Choosing N-representability conditions beyond P, Q and G: 11 electrons in 8 orbitals of the radical cation of 1,2-dioxetane

C₂H₄O₂⁺, the radical cation of 1,2-dioxetane (SMILES C1COO1, with its heavy atoms numbered from the left). Bond lengths in Å: O3–O4 1.34; C2–H8 1.10. We keep 11 electrons in 8 localized ROHF/6-31G orbitals of the doublet, and freeze the other 20. Filled in the mean field: 1 = σ(O3–O4), 2 = sp(O3), 3 = sp(O4), 4 = σ(C2–H8), 5 = π(O3–O4). Half filled: 6 = π*(O3–O4). Empty: 7 = σ*(O3–O4), 8 = σ*(C2–H8).

H = Σ h_pq E_pq + ½ Σ (pq|rs)(E_pq E_rs − δ_qr E_ps), where E_pq = a_p†a_q + b_p†b_q, and a and b annihilate up and down electrons. Our bounds are for this finite model, defined by these rounded integrals, with h_pq = h_qp, (pq|rs) = (qp|rs) = (rs|pq) and all others zero. Repulsion integrals under 12 were replaced by their mean field. All energies are in millihartree.
h11 = −6485, h22 = −5903, h33 = −5762, h44 = −3870, h55 = −5646, h66 = −5389, h77 = −5665, h88 = −2897, h12 = −262, h13 = −262, h14 = 29, h17 = −61, h23 = −31, h24 = −4, h27 = −275, h34 = 1, h37 = 275, h45 = −67, h46 = −288, h48 = −289, h56 = −79, h58 = 104, h68 = 128, h78 = 17
(11|11) = 766, (11|22) = 567, (11|33) = 567, (11|44) = 260, (11|55) = 592, (11|66) = 573, (11|77) = 726, (11|88) = 249, (22|22) = 938, (22|33) = 311, (22|44) = 267, (22|55) = 532, (22|66) = 536, (22|77) = 590, (22|88) = 256, (33|33) = 938, (33|44) = 196, (33|55) = 532, (33|66) = 536, (33|77) = 590, (33|88) = 188, (44|44) = 685, (44|55) = 255, (44|66) = 264, (44|77) = 257, (44|88) = 634, (55|55) = 569, (55|66) = 562, (55|77) = 591, (55|88) = 244, (66|66) = 565, (66|77) = 586, (66|88) = 253, (77|77) = 732, (77|88) = 246, (88|88) = 642
(12|12) = 41, (13|13) = 41, (15|15) = 42, (16|16) = 21, (17|17) = 231, (25|25) = 53, (26|26) = 59, (27|27) = 59, (35|35) = 53, (36|36) = 59, (37|37) = 59, (46|46) = 14, (48|48) = 155, (56|56) = 221, (57|57) = 26, (67|67) = 30
(11|12) = 39, (11|13) = 39, (11|27) = 64, (11|37) = −64, (11|46) = 43, (11|48) = 36, (11|58) = −20, (11|68) = −23, (22|17) = 199, (22|27) = −20, (22|37) = −52, (22|45) = 31, (22|46) = 38, (22|48) = 31, (22|56) = 214, (22|58) = −30, (22|68) = −35, (33|17) = −199, (33|27) = 52, (33|37) = 20, (33|45) = −22, (33|46) = 43, (33|48) = 22, (33|56) = −214, (44|17) = 30, (44|46) = −55, (44|48) = 16, (44|56) = 39, (44|58) = 13, (44|68) = 16, (55|12) = 17, (55|13) = 17, (55|27) = 32, (55|37) = −32, (55|46) = 42, (55|48) = 32, (55|58) = −19, (55|68) = −22, (66|27) = 26, (66|37) = −26, (66|46) = 41, (66|48) = 31, (66|58) = −18, (66|68) = −22, (77|12) = 22, (77|13) = 22, (77|27) = 47, (77|37) = −47, (77|46) = 44, (77|48) = 34, (77|58) = −21, (77|68) = −24, (88|17) = 29, (88|46) = −52, (88|48) = −21, (88|56) = 38, (88|58) = 15, (88|68) = 22
(12|17) = 21, (12|27) = 45, (13|17) = −21, (13|37) = −45, (15|25) = 16, (15|26) = 19, (15|35) = 16, (15|36) = −19, (15|67) = 32, (16|57) = 23, (17|27) = −15, (17|37) = −15, (17|45) = 23, (17|56) = 183, (25|26) = 55, (26|67) = 12, (27|56) = −23, (35|36) = −55, (36|67) = −12, (37|56) = −23, (45|56) = 28, (48|68) = −25, (56|68) = −13

How cheaply can we bound the energy E of the lowest doublet to within 1? The variational 2-RDM (two-electron reduced density matrix) lower bound, or bootstrap, is a semidefinite program. Its unknowns are the one- and two-body moments (expectation values), and it minimizes ⟨H⟩ under conditions that the true state meets. The moments that it finds, the minimizer, need not be those of any state. They can be taken real, and averaged over spin rotations. For an open shell, averaging over rotations makes the program smaller but the bound weaker. We start with the sum rules ⟨N⟩ = 11, ⟨E_pq N⟩ = 11⟨E_pq⟩ and ⟨S²⟩ = ¾, and with ⟨O†O⟩ ≥ 0 for every O that removes two electrons (the P condition), adds two (Q) or moves one (G). At each step we try further conditions, going on to larger ones, up to a limit, if none gains much. We shortlist them by their results, and from that list keep the cheapest that meets the target, or else the cheapest that gains at least nine tenths as much as the best.

For orbital 1, say, α1 = a1†a1, β1 = b1†b1, α1′ = 1 − α1, n1 = E11, m1 = 2 − n1, q1 = n1 − 1, S1 is its spin, and z1, s1 and d1 project on zero, single and double occupation. A configuration lists the number of electrons in each orbital. The upper bound comes from a truncated configuration-interaction (CI) trial state, here multireference CISD (up to two electrons moved from 22222100 or 12221210), at −36492.71. Its main configurations, with their weights rounded down, are 22222100 93.9%, 12221210 2.7%, 02222120 1.1%, 22202102 0.73%, 21221210 0.30%, 22121210 0.29%. We build several such states with the help of full CI, which is affordable here, and pick one with a small error. Full CI also guides the search, by showing how much is left to gain. Numbers are computed in floating point unless they are called proved. Proved bounds are rounded outwards. Unproved energies and gains can be off by 1 in their last digit, as we round them so that they add up. Working uses the printed numbers, an expectation value given without working uses the unrounded moments, and a 0 may be a small number rounded.

Step 1. P, Q and G give −36500.63, which leaves a gap of 7.92. We show a few of the moments, rounded, in units of 10⁻⁴. We mostly pick ones that differ a lot from the trial state's, or that a test below depends on.
moment | meaning | trial state | minimizer
n7 | electrons in σ*(O3–O4) | 684 | 819
m4n8 | holes in σ(C2–H8) times electrons in σ*(C2–H8) | 309 | 343
n7n8 | electrons in σ*(O3–O4) times electrons in σ*(C2–H8) | 5 | 171
S1·S5 | spin correlation of σ(O3–O4) and π(O3–O4) | −59 | −115
S1·S6 | spin correlation of σ(O3–O4) and π*(O3–O4) | 1 | 77
E71² | a pair from σ(O3–O4) to σ*(O3–O4) | −2084 | −2276
E61E75 | electrons from σ(O3–O4) to π*(O3–O4) and from π(O3–O4) to σ*(O3–O4) | 677 | 452
Against the trial state, the minimizer changes the terms of H that move no electrons by +15.6. Among the others, it saves most on moving two electrons from σ(O3–O4) and π(O3–O4) to π*(O3–O4) and σ*(O3–O4) (−8.4), then a pair from σ(O3–O4) to σ*(O3–O4) (−4.4).

Erdahl's T1 condition is ⟨O†O + OO†⟩ ≥ 0 for any sum O of products of three annihilators. The three-body terms cancel. T2 is like T1, but for products of a creator followed by two annihilators. The negative eigenvalues of the whole T1 matrix, over spin orbitals, add up to −956 in those units, with most weight on products of the orbitals 148 (18%), 167 (11%), 577 (10%) and 458 (9%). Those of T2 add up to −5086, led by 7†48 (5%), 1†57 (4%), 7†17 (4%) and 8†68 (3%).

To find the numbered tests, we scan thousands of simple inequalities at the minimizer, and pick a few that it breaks, favouring short ones with a large estimated gain.

(1) This tests the spins and occupations of σ(C2–H8), σ*(O3–O4) and σ*(C2–H8) with the T2 operators u = b7†a4b8 and v = b7†b4a8, writing (u,v) for ⟨u†v + vu†⟩.
(u,u) = ⟨α4β7′β8 + α4′β7β8′⟩ = ⟨½ n8 + ¼ m4n7 − ¼ m4n8 − ¼ n7n8 + ⅓ S4·S7 − ⅓ S4·S8 − ⅓ S7·S8⟩ = ½(177) + ¼(58) − ¼(343) − ¼(171) + ⅓(1) − ⅓(0) − ⅓(0) ≈ −25.2, which is already impossible
(v,v) = ⟨β4β7′α8 + β4′β7α8′⟩ = ⟨½ n8 + ¼ m4n7 − ¼ m4n8 − ¼ n7n8 − ⅓ S4·S7 − ⅓ S4·S8 + ⅓ S7·S8⟩ = ½(177) + ¼(58) − ¼(343) − ¼(171) − ⅓(1) − ⅓(0) + ⅓(0) ≈ −25.8, which is already impossible
(u,v) = ⟨−a4†b8†b4a8⟩ = ⟨⅔ S4·S8⟩ = ⅔(0) = 0
For O = u + v, (O,O) = −25.2 + (−25.8) + 2(0) = −51, which is impossible. The trial state gives 5.4.

(2) An odd number of electrons in σ(C2–H8), σ*(O3–O4) and σ*(C2–H8) leaves a net spin. With Y = m4 + n7 − n8 − 1 and T = S4 − S7 + S8, Y + 2Tz is odd, so its square is at least 1, and averaging over rotations gives 3Y² + 4T² ≥ 3.
⟨Y²⟩ = ⟨1 − m4 − n7 + 3 n8 + 2 z4 + 2 d7 + 2 d8 + 2 m4n7 − 2 m4n8 − 2 n7n8⟩ = 10000 − 184 − 819 + 3(177) + 2(87) + 2(236) + 2(88) + 2(58) − 2(343) − 2(171) = 9438
⟨T²⟩ = ⟨¾ s4 + ¾ s7 + ¾ s8 − 2 S4·S7 + 2 S4·S8 − 2 S7·S8⟩ = ¾(11) + ¾(346) + ¾(1) − 2(1) + 2(0) − 2(0) = 266.5
⟨3Y² + 4T² − 3⟩ = 3(9438) + 4(266.5) − 30000 = −620, which is impossible. The trial state gives 65.

Braces limit O to some orbitals. Three sets in braces give the orbitals for each of O's three factors. Doublet or quartet limits O to that spin. We can ask that a few orbitals have a positive reduced density matrix, with only the electron numbers and spins that the other orbitals can complete. Its higher moments are new unknowns, shared with any other condition on those orbitals.
A condition's cost is its number of Lagrange multipliers: one for an equation or inequality, and r(r + 1)/2 for each spin block with r rows, which makes 6304 for P, Q and G. Its least eigenvalue is that of its matrix at the current minimizer, in the moments' units, with a row for each distinct product of operators. Its gain is the rise in the bound when we add it and solve again. A density matrix has a row for each allowed state. Higher moments are chosen to make the least eigenvalue as large as possible, even where kept conditions share them.
To search for good orbitals for a type of condition, we estimate the gains of many choices, solve with up to three of the most promising, and list the best. Other candidates may just take the orbitals of a numbered test. In all we solve with 13 conditions, and list 8.
condition | cost | least eigenvalue | gain
(1) with any coefficients | 3 | −26 | 0.47
quartet T2 on {1,3,7,8}†{4,8}{6,8} | 78 | −32 | 0.37
density matrix of {1,6,7} | 104 | −7.1 | 0.79
(2) for every choice of orbitals | 168 | – | 0.23
(1) for every choice of orbitals | 168 | – | 0.47
quartet T1 on {1,4,5,6,7,8} | 210 | −23 | 0.31
T1 on {1,4,6,8} | 220 | −25 | 0.34
T2 on {1,7}†{5,6}{1,2,7} | 378 | −59 | 1.01
We keep T2 on {1,7}†{5,6}{1,2,7}, and the gap falls to 6.91.

Step 2.
moment | meaning | trial state | minimizer
m5n8 | holes in π(O3–O4) times electrons in σ*(C2–H8) | 7 | 74
n7n8 | electrons in σ*(O3–O4) times electrons in σ*(C2–H8) | 5 | 179
S4·S5 | spin correlation of σ(C2–H8) and π(O3–O4) | 0 | 9
S4·S6 | spin correlation of σ(C2–H8) and π*(O3–O4) | 0 | 34
E71E65 | electrons from σ(O3–O4) to σ*(O3–O4) and from π(O3–O4) to π*(O3–O4) | −2242 | −2413

The negative eigenvalues of T1 add up to −723, led by 148 (18%), 468 (13%), 577 (9%) and 458 (9%). Those of T2 add up to −4182, led by 7†48 (5%), 1†57 (3%), 6†48 (3%) and 8†68 (3%).

(3) While σ(C2–H8) holds one electron, the other orbitals have spin 0 or 1, to make ½ in all. Then S4·S = ½(S² + S4² − (S − S4)²) is ¾ or −¼. So S4·S ≤ ¾ s4.
⟨S4·S⟩ = ⟨¾ s4 + S1·S4 + S2·S4 + S3·S4 + S4·S5 + S4·S6 + S4·S7 + S4·S8⟩ = ¾(13) + 0 + 2 + 1 + 9 + 34 + 1 + 0 ≈ 57
⟨¾ s4 − S4·S⟩ = ¾(13) − 57 ≈ −47, which is impossible. The trial state gives 0.6.

(4) The spin of π*(O3–O4) can couple to σ(C2–H8) only while that holds one electron, and S4·S6 is −¾ in a singlet and ¼ in a triplet. So S4·S6 ≤ ¼ s4.
⟨¼ s4 − S4·S6⟩ = ¼(13) − 34 ≈ −31, which is impossible. The trial state gives 1.9.

(5) X = m4 + m5 − n8, or 4 less the electrons in σ(C2–H8), π(O3–O4) and σ*(C2–H8), takes integer values, so X² ≥ X.
⟨X⟩ = ⟨m4 + m5 − n8⟩ = 185 + 411 − 180 = 416
⟨X²⟩ = ⟨m4 + m5 + n8 + 2 z4 + 2 z5 + 2 d8 + 2 m4m5 − 2 m4n8 − 2 m5n8⟩ = 185 + 411 + 180 + 2(86) + 2(10) + 2(89) + 2(42) − 2(348) − 2(74) = 386
⟨½X(X − 1)⟩ = ½(386) − ½(416) = −15, which is impossible. The trial state gives 8.4. Mixing in 15/23.4 ≈ 64% of the trial state would repair it, so alone it can close at most that much of the gap.

We solve with 41 conditions, and list 12. From a long list like this one we also drop some at random, but never the best of all.
condition | cost | least eigenvalue | gain
(4) alone | 1 | – | 0.09
(5) alone | 1 | – | 0.03
(3) alone | 1 | – | 0.14
(3) for every choice of orbitals | 8 | – | 0.17
T1 on {1,4,8} | 37 | −12 | 0.12
density matrix of {1,6,7} | 104 | −5.6 | 0.22
quartet T1 on {1,4,5,6,7,8} | 210 | −18 | 0.16
quartet T1 | 1596 | −22 | 0.20
quartet T2 on {1,2,3,6,7}†{1,3,5,6,7}{2,3,5,6,7} | 2850 | −28 | 0.99
quartet T2 on {1,2,3,4,6,7}†{1,3,5,6,7}{2,3,5,6,7} | 4095 | −28 | 1.03
quartet T2 on {1,2,3,5,7}†{1,3,4,5,6,7,8}{2,3,4,5,6,7,8} | 9870 | −32 | 1.54
all of T1 | 15792 | −55 | 1.45
We keep quartet T2 on {1,2,3,5,7}†{1,3,4,5,6,7,8}{2,3,4,5,6,7,8}, and the gap falls to 5.37.

Step 3.
moment | meaning | trial state | minimizer
d8 | σ*(C2–H8) doubly occupied | 79 | 88
n7n8 | electrons in σ*(O3–O4) times electrons in σ*(C2–H8) | 5 | 134
S6·S8 | spin correlation of π*(O3–O4) and σ*(C2–H8) | −1 | −36
E71² | a pair from σ(O3–O4) to σ*(O3–O4) | −2084 | −2243
E71E65 | electrons from σ(O3–O4) to σ*(O3–O4) and from π(O3–O4) to π*(O3–O4) | −2242 | −2399

The negative eigenvalues of T1 add up to −485, led by 148 (15%), 468 (14%), 458 (10%) and 177 (9%). Those of T2 add up to −2193, led by 8†68 (6%), 6†48 (5%), 7†48 (5%) and 8†18 (4%).

(6) W = 2 S3·S8 + S6·S8 vanishes unless σ*(C2–H8) has an unpaired electron. If only orbital 3 has one too, W ≥ −3/2, and if only 6 has, W ≥ −¾. If both have, W is ¾ in the quartet and −¾ ± ½√3 in the doublets. So, rounding down, W ≥ −(13/8) s8.
⟨(13/8) s8 + 2 S3·S8 + S6·S8⟩ = (13/8)(2) + 2(−2) + (−36) ≈ −37, which is impossible. The trial state gives 2.5.

T2′ extends T2 by letting each of its two squares add its own single annihilators, on any of the same orbitals, to O.
We solve with 6 conditions, and list 5.
condition | cost | least eigenvalue | gain
(6) alone | 1 | – | 0.05
density matrix of {4,5,6,8} | 847 | −0.63 | 0.74
quartet T2 on {2,4,5,6,7,8}†{3,4,5,7,8}{1,2,4,5,6,7,8} | 11325 | −30 | 0.50
all of T1 | 15792 | −45 | 0.88
T2′ on {1,2,4,5,6,7,8}†{1,4,5,6,7}{1,5,6,7,8} | 37443 | −84 | 1.50
We keep T2′ on {1,2,4,5,6,7,8}†{1,4,5,6,7}{1,5,6,7,8}, and the gap falls to 3.87.

Step 4.
moment | meaning | trial state | minimizer
q6 | excess electrons in π*(O3–O4) | 345 | 412
s6 | π*(O3–O4) singly occupied | 9649 | 9581
S1·S6 | spin correlation of σ(O3–O4) and π*(O3–O4) | 1 | 21
E71² | a pair from σ(O3–O4) to σ*(O3–O4) | −2084 | −2212
E71E65 | electrons from σ(O3–O4) to σ*(O3–O4) and from π(O3–O4) to π*(O3–O4) | −2242 | −2351
Against the trial state, the minimizer changes the terms of H that move no electrons by +10.0. Among the others, it saves most on moving two electrons from σ(O3–O4) and π(O3–O4) to π*(O3–O4) and σ*(O3–O4) (−3.9), then a pair from σ(O3–O4) to σ*(O3–O4) (−3.0), then a pair from σ(C2–H8) to σ*(C2–H8) (−1.2).

The negative eigenvalues of T1 add up to −42, led by 167 (36%), 177 (18%), 468 (10%) and 577 (10%).

We solve with 5 conditions, and list 4.
condition | cost | least eigenvalue | gain
density matrix of {1,3,6,7} | 847 | −0.61 | 0.27
quartet T1 | 1596 | −0.89 | 0.00
doublet T1 | 14196 | −11 | 0.08
all of T1 | 15792 | −11 | 0.08
The last addition has cut the gain of all of T1 from 0.88 to 0.08. We keep the density matrix of {1,3,6,7}, and the gap falls to 3.60.

In one more step we solve with 3 conditions, but the one that we would keep narrows the gap by under 1%. We stop without it.

These four additions cost 48538, and fall short of the target. Leaving out each addition in turn would lose 0.00, 0.45, 1.38 and 0.27. For comparison, P, Q and G would leave 5.49 with all of T1 at a cost of 15792, or 1.25 with all of T2′ at a cost of 164856.

For the member of the multiplet with Sz = S, which S₊ annihilates, instead of the average over rotations, P, Q and G alone would cost 18200 and leave an energy gap of 4.07.

For the conditions that we kept, the Lagrange multipliers write H as a constant plus terms with nonnegative expectation values (a sum-of-squares certificate, too long to print). Rounding them and the trial state, checking in exact arithmetic and rounding the result outwards proves −36496.31 ≤ E ≤ −36492.71.
Evaluating the certificate in the trial state shows where the remaining gap is, rounded so as to add up: 0.10 in P, 0.33 in Q, 1.96 in G, 0.42 in quartet T2 on {1,2,3,5,7}†{1,3,4,5,6,7,8}{2,3,4,5,6,7,8}, 0.68 in T2′ on {1,2,4,5,6,7,8}†{1,4,5,6,7}{1,5,6,7,8} and 0.11 in the density matrix of {1,3,6,7}. The other condition has under 0.01. Full CI gives −36493.35, so 0.64 of the gap is the trial state's own error.